Ground state of 28 particles with the Coulomb repulsion 1/r in a 2D quartic trap

28 identical classical particles move in 2 dimensions, each with the energy U = ρ⁴/4 at distance ρ from the centre. Each of the 378 pairs adds v = 1/r, with r the straight-line distance. Enclose the lowest energy E₀ over all configurations.

Bounds are rounded outwards (lower ones down, upper ones up). Gaps come from the printed bounds.

The tangent in r² at r = 2.25 gives v ≥ 0.66666 − 0.043896r² (rounded outwards). As Σ_pairs r² ≤ 28 Σρ², each particle is left with U − 1.229088ρ² ≥ −1.5107, and E₀ ≥ 209.6. A regular 28-gon at ρ = 1.73 has the distances 0.387, 0.77, 1.143, 1.501, 1.841, 2.157, 2.447, 2.705, 2.93, 3.117, 3.266, 3.373, 3.438, 3.46. Unrounded, they give v = 2.58, 1.30, 0.875, 0.666, 0.543, 0.464, 0.409, 0.370, 0.341, 0.321, 0.306, 0.296, 0.291, 0.289, with U = 2.2394, so E₀ ≤ 312.1.

The best of 600 numerical descents (one mirror line), with its particles grouped by ρ, and with distances and energies from the unrounded positions:
particles | ρ | azimuths φ (°) | nearest r | ΣU | Σv within
2 | 0.4 | 90 270 | 0.801 | 0.013 | 1.249
9 | 1.1 to 1.22 | 20 60 101 141 180 219 259 300 340 | 0.71 to 0.76 | 4.083 | 25.831
17 | 1.83 to 1.92 | 0 21 41 63 84 106 127 149 169 191 211 233 254 276 297 319 339 | 0.67 to 0.7 | 52.347 | 72.615
Pairs between rows add 15.932 (1 with 2), 18.358 (1 with 3), 91.789 (2 with 3). The total, verified and rounded up, gives E₀ ≤ 282.22.

Let K(x, x′) = Σ_m K_m(ρ, ρ′) cos m(φ − φ′). If each K_m is a positive semidefinite form in a few functions of ρ, then Σ_ij K, with i = j included, is a sum of squares. Subtracting it and sharing the one-body terms among the pairs gives E₀ ≥ 378 min [v − 2K(x, x′) + W(x) + W(x′)] with W = [U − K(x, x)]/27. With functions adapted to the trial configuration above, a semidefinite program picks K at sampled positions, and the minimum is then bounded rigorously on small cells, and far out by the growth of U. Its dual, the relaxed optimum, is a pair distribution that no configuration need have. The table gives its (uncertified) particle count and mean ρ in zones cut midway between the rows above. Gaps are relative to 28a|v′(a)| = 40.1, with a = 0.698 the median nearest distance.
functions for m = 0, 1, … | relaxed optimum | lower bound | gap | seconds
4 2 2 1 1 | 2.52 at 0.52, 0.51 at 1.09, 24.97 at 1.69 | 262.0 | 50% | 7.6
5 3 3 2 2 1 1 1 | 1.51 at 0.44, 5.22 at 0.98, 21.27 at 1.77 | 274.94 | 18% | 6.8
6 5 4 4 3 3 3 2 2 1 1 1 | 1.41 at 0.32, 8.63 at 1.1, 17.96 at 1.85 | 280.86 | 3.4% | 8.6
8 7 6 6 5 5 4 4 4 3 3 3 2 2 2 1 1 1 | 2.48 at 0.49, 9.18 at 1.2, 16.34 at 1.88 | 282.02 | 0.50% | 17
11 9 9 8 8 7 7 6 6 6 5 5 5 4 4 3 3 3 2 2 2 1 1 1 1 | 2.42 at 0.47, 9.24 at 1.2, 16.34 at 1.88 | 282.08 | 0.35% | 49

A harmonic costs nothing on a thin ring where its own sum vanishes. On the trial's largest row, the unrounded angles give Σ_ij cos m(φ − φ′) = 0.005, 0.03, 4×10⁻⁵, 1×10⁻⁵, 6×10⁻⁵, 0.0006, 0.003, 0.04, 0.04, 0.01, 0.0002, 0.0003, 0.001, 0.01 for m = 1 to 14. Of the best kernel's gap of 0.14 (with shares from unrounded values), 17% is the trial's Σ_ij K, led by m = 0 (7%) and m = 4 (4%). Passing from sampled positions to whole cells loses 62%, and the rest is pairs above the minimum.

The number n of particles with ρ < 1.5 is 11 in the trial and 11.66 in the best kernel's relaxed optimum. Once n is fixed, pairs with two, one or no particles there can have separate minima. For n = 11 a new kernel gives 55 × 0.74282 + 187 × 0.74613 + 136 × 0.74804 ≥ 282.11. One more kernel is made for n = 0 to 10 together and one for n = 12 to 28 together (206 s in all), and each n takes the best bound from any kernel, the earlier ones included:
n | E, at least
0 to 8 | 282.42
9 | 282.31
10 | 282.20
11 | 282.11
12 | 282.10
13 | 282.14
14 | 282.17
15 | 282.21
16 to 28 | 282.24
Bounds above 282.22 rule out all but n = 10 to 15 for a ground state. In all, 282.10 ≤ E₀ ≤ 282.22, a gap of 0.30% against the tangent's 181%.